Spin conditions in density-matrix bounds: TiBr, (3e, 6o)

The bond length is set to 2.33 Å. H is the Coulomb Hamiltonian of 3 electrons in the 6 natural orbitals of a CASSCF/def2-SVP solution, averaged equally over ²A₁ and ⁴B₁, with 27 inner orbitals (14 a₁, 1 a₂, 6 b₁, 6 b₂) kept full. This finite model is defined by its integrals in double precision, and its lower bounds say nothing about the continuum.

Orbitals (C2v labels; main atomic weights):
1 (a₁): σ on Ti; Ti 4s 74%, Ti 3d 19%
2 (a₁): Ti 3dδ
3 (a₁): σ on Ti; Ti 3d 74%, Ti 4s 13%
4 (b₁): Ti 3dπ
5 (a₂): Ti 3dδ
6 (b₂): Ti 3dπ

The determinant Φ with occupations |210000⟩ and unpaired spins up lies at −3420.3827 hartree. E is H's lowest doublet eigenvalue, in millihartree (mEh) from there, and −E will be called the correlation energy. How much does each way of imposing the spin tighten the lower bound, and can the bounds order the doublet and the quartet of this H?

Energy bounds are rounded outwards (lower ones down, upper ones up). The gaps and percentages that follow come from the printed numbers.

⟨H⟩ is linear in the one- and two-electron density matrices (the moments), so its minimum under conditions that every state obeys is a lower bound, here certified in interval arithmetic. The minimizing moments are called the optimum. With annihilators a, occupations n = a†a and their total N, ⟨B†B⟩ ≥ 0 for any linear combination B of monomials aa (D), a†a† (Q) or a†a (G). For aaa (T1) or a†aa (T2), the three-electron terms cancel in ⟨B†B + BB†⟩ ≥ 0. T2′ is ⟨B†B + CC†⟩ ≥ 0, where C is of type a†aa and B adds single annihilators to it.

Full CI (19 ²A₁ functions) gives a state Ψ with the leading weights |210000⟩ 0.511, |111000⟩ 0.381, |012000⟩ 0.104, |010020⟩ 0.0018, |201000⟩ 0.00041, |100200⟩ 0.00038 and occupations 1.405, 0.999, 0.590, 0.001, 0.004, 0.001. With such a weight, Φ may lie well above the Hartree–Fock determinant, which would make relative gaps look smaller. Ψ proves E ≤ −69.952 and is numerically exact, so a lower bound's gap to that is its own slack. The lowest quartet (⁴B₁, led by |110100⟩ 0.516, |100011⟩ 0.414) is at most −93.501.

With only ⟨X(N − 3)⟩ = 0, for X = 1 or a†a, every spin is admitted, so the quartet caps the bound at −93.501. ⟨X(S_z − 1/2)⟩ = 0 admits every S ≥ 1/2, so the quartet caps that bound at −93.501. ⟨S²⟩ = 3/4 can also be put on spin-averaged moments. One can also fix ⟨S²⟩ together with any S_z of the doublet. In the top component, S_z = 1/2, which is Ψ's and has 2 ↑ and 1 ↓ electrons, ⟨S₋S₊⟩ = 3/4 − 1/2×3/2 = 0, so ⟨XS₊⟩ = 0 as well.

Lower bounds on E, with gaps over the correlation energy:
imposed | moments | DQG | DQG+T1 | DQG+T1+T2′ | seconds | ⟨S²⟩ at DQG
no spin | 120 | −93.6 (34%) | −93.6 (34%) | −93.6 (34%) | 0.1/0.1/0.5 | 3.72
S², averaged | 120 | −74.49 (6.5%) | −73.30 (4.8%) | −70.350 (0.57%) | 0.09/0.2/0.7 | 0.75
S_z = 1/2 alone | 276 | −93.6 (34%) | −93.6 (34%) | −93.6 (34%) | 0.2/0.4/1.9 | 3.74
S², S_z = 1/2, S₊ | 276 | −70.204 (0.36%) | −70.204 (0.36%) | −69.968 (0.023%) | 0.3/0.5/1.8 | 0.75

The top component closes 94% of the averaged DQG gap. In a true doublet, the projection theorem gives that component's n↑, n↓ = n/2 ± 2/3 ⟨s·S⟩ for an orbital with occupation n and spin s. At the DQG optima (uncertified):
orbital | n↑, n↓ in Ψ | top component | averaged n | averaged ⟨s·S⟩ | implied n↑, n↓
1 | 0.650, 0.755 | 0.646, 0.752 | 1.331 | −0.039 | 0.640, 0.692
2 | 0.885, 0.114 | 0.871, 0.112 | 0.723 | 0.400 | 0.628, 0.095
3 | 0.462, 0.128 | 0.455, 0.127 | 0.503 | 0.114 | 0.328, 0.176
4 | 0.001, 0.001 | 0.007, 0.001 | 0.058 | 0.046 | 0.060, −0.002
5 | 0.002, 0.002 | 0.015, 0.006 | 0.319 | 0.190 | 0.286, 0.033
6 | 0.001, 0.001 | 0.007, 0.001 | 0.066 | 0.039 | 0.059, 0.007
No doublet has n₄↓ = −0.002.

With S_z = 1/2 alone, the DQG optimum breaks ⟨XS₊⟩ = 0 for X = a†₁↓a₁↑.
term of XS₊ | Ψ | that optimum
n₁↓ − n₁↑n₁↓ | 0.243 | 0.312
a†₁↓a†₂↑a₂↓a₁↑ | −0.166 | 0.177
a†₁↓a†₃↑a₃↓a₁↑ | −0.077 | 0.000
a†₁↓a†₄↑a₄↓a₁↑ | 0.000 | 0.163
a†₁↓a†₅↑a₅↓a₁↑ | 0.000 | 0.133
a†₁↓a†₆↑a₆↓a₁↑ | 0.000 | 0.146
sum | 0.000 | 0.931

Even in the top component, the DQG optimum violates T1, for example on orbitals 1 [σ on Ti], 2 [Ti 3dδ], 3 [σ on Ti] and 5 [Ti 3dδ]. Take B₁ = a₂↑a₁↓a₁↑, B₂ = a₅↓a₅↑a₁↑, B₃ = a₃↓a₃↑a₁↑ and B₄ = a₃↑a₁↓a₁↑ (braces are anticommutators).
rounded mean of | Ψ | DQG
{B₁†, B₁} = n₁↑n₁↓n₂↑ + (1−n₁↑)(1−n₁↓)(1−n₂↑) = 1 − n₁↑ − n₁↓ − n₂↑ + n₁↑n₁↓ + n₁↑n₂↑ + n₁↓n₂↑ | 0.51135 | 0.51012
{B₂†, B₂} = n₁↑n₅↑n₅↓ + (1−n₁↑)(1−n₅↑)(1−n₅↓) | 0.34775 | 0.34232
{B₃†, B₃} = n₁↑n₃↑n₃↓ + (1−n₁↑)(1−n₃↑)(1−n₃↓) | 0.00222 | 0.00965
{B₄†, B₄} = n₁↑n₁↓n₃↑ + (1−n₁↑)(1−n₁↓)(1−n₃↑) | 0.00258 | 0.00499
{B₁†, B₂} = [n₁↑ + (1−n₁↑)]a†₁↓a†₂↑a₅↓a₅↑ = a†₁↓a†₂↑a₅↓a₅↑ | −0.00048 | −0.00055
{B₁†, B₃} = [n₁↑ + (1−n₁↑)]a†₁↓a†₂↑a₃↓a₃↑ = a†₁↓a†₂↑a₃↓a₃↑ | 0.00445 | 0.00430
{B₁†, B₄} = [n₁↑n₁↓ − (1−n₁↑)(1−n₁↓)]a†₂↑a₃↑ = −(1 − n₁↑ − n₁↓)a†₂↑a₃↑ | 0.01437 | 0.01430
{B₂†, B₃} = [n₁↑ + (1−n₁↑)]a†₅↑a†₅↓a₃↓a₃↑ = a†₅↑a†₅↓a₃↓a₃↑ | 0.01364 | 0.02008
{B₂†, B₄} = [n₁↑ + (1−n₁↑)]a†₅↑a†₅↓a₃↑a₁↓ = a†₅↑a†₅↓a₃↑a₁↓ | 0.02090 | 0.03097
{B₃†, B₄} = −[n₁↑n₃↑ − (1−n₁↑)(1−n₃↑)]a†₃↓a₁↓ = (1 − n₁↑ − n₃↑)a†₃↓a₁↓ | 0.00013 | −0.00204
For B = B₁ + 3B₂ − 12B₃ − 25B₄, the last column gives ⟨B†B + BB†⟩ = 0.51012 + 9×0.34232 + 144×0.00965 + 625×0.00499 − 6×0.00055 − 24×0.00430 − 50×0.01430 − 72×0.02008 − 150×0.03097 − 600×0.00204 = −0.03741, against 0.70602 in Ψ. Alone, this 4×4 block gains next to nothing.

There too, the DQG optimum violates T2, for example on orbitals 1 [σ on Ti] and 2, 5 [Ti 3dδ]. Take B₁ = a†₅↓a₂↑a₁↑ and B₂ = a†₁↓a₅↑a₂↑.
rounded mean of | Ψ | DQG
{B₁†, B₁} = n₁↑n₂↑(1−n₅↓) + (1−n₁↑)(1−n₂↑)n₅↓ = n₅↓ + n₁↑n₂↑ − n₁↑n₅↓ − n₂↑n₅↓ | 0.536 | 0.533
{B₂†, B₂} = (1−n₁↓)n₂↑n₅↑ + n₁↓(1−n₂↑)(1−n₅↑) | 0.002 | 0.000
{B₁†, B₂} = [n₂↑ + (1−n₂↑)]a†₁↑a†₁↓a₅↓a₅↑ = a†₁↑a†₁↓a₅↓a₅↑ | −0.030 | −0.045
In the last column B₂ has a mean square of about zero, which by Cauchy–Schwarz leaves no room for such a cross term. For B = B₁ + 8B₂, ⟨B†B + BB†⟩ = 0.533 + 64×0.000 − 16×0.045 = −0.187, against 0.184 in Ψ. Alone, this 2×2 block gives E ≥ −70.186, closing 7.1% of the gap.

With averaged moments, the DQG optimum violates T1, for example on orbitals 1 [σ on Ti], 2 [Ti 3dδ] and 3 [σ on Ti]. Take B₁ = a₃↑a₂↓a₂↑ and B₂ = a₃↑a₁↓a₁↑.
rounded mean of | averaged Ψ | DQG
{B₁†, B₁} = n₂↑n₂↓n₃↑ + (1−n₂↑)(1−n₂↓)(1−n₃↑) = 1 − n₂↑ − n₂↓ − n₃↑ + n₂↑n₂↓ + n₂↑n₃↑ + n₂↓n₃↑ | 0.001 | 0.222
{B₂†, B₂} = n₁↑n₁↓n₃↑ + (1−n₁↑)(1−n₁↓)(1−n₃↑) | 0.003 | 0.009
{B₁†, B₂} = [n₃↑ + (1−n₃↑)]a†₂↑a†₂↓a₁↓a₁↑ = a†₂↑a†₂↓a₁↓a₁↑ | 0.000 | −0.077
In the last column the cross term's size exceeds the Cauchy–Schwarz limit √(0.222×0.009) = 0.045. For B = B₁ + 2B₂, ⟨B†B + BB†⟩ = 0.222 + 4×0.009 − 4×0.077 = −0.050, against 0.013 in the averaged Ψ.

The quartet is bounded with averaged moments and ⟨S²⟩ = 15/4. With the top component's bounds and the two trial energies, that encloses its height above the doublet.
conditions | quartet ≥ | at least | at most
DQG | −93.502 | −93.502 − (−69.952) = −23.550 | −93.501 − (−70.204) = −23.297
DQG+T1 | −93.502 | −93.502 − (−69.952) = −23.550 | −93.501 − (−70.204) = −23.297
DQG+T1+T2′ | −93.502 | −93.502 − (−69.952) = −23.550 | −93.501 − (−69.968) = −23.533
DQG proves that the quartet is the lower of the two in these orbitals, and the last rung pins the splitting to a width of 0.017, or 0.072% of the trial energies' difference.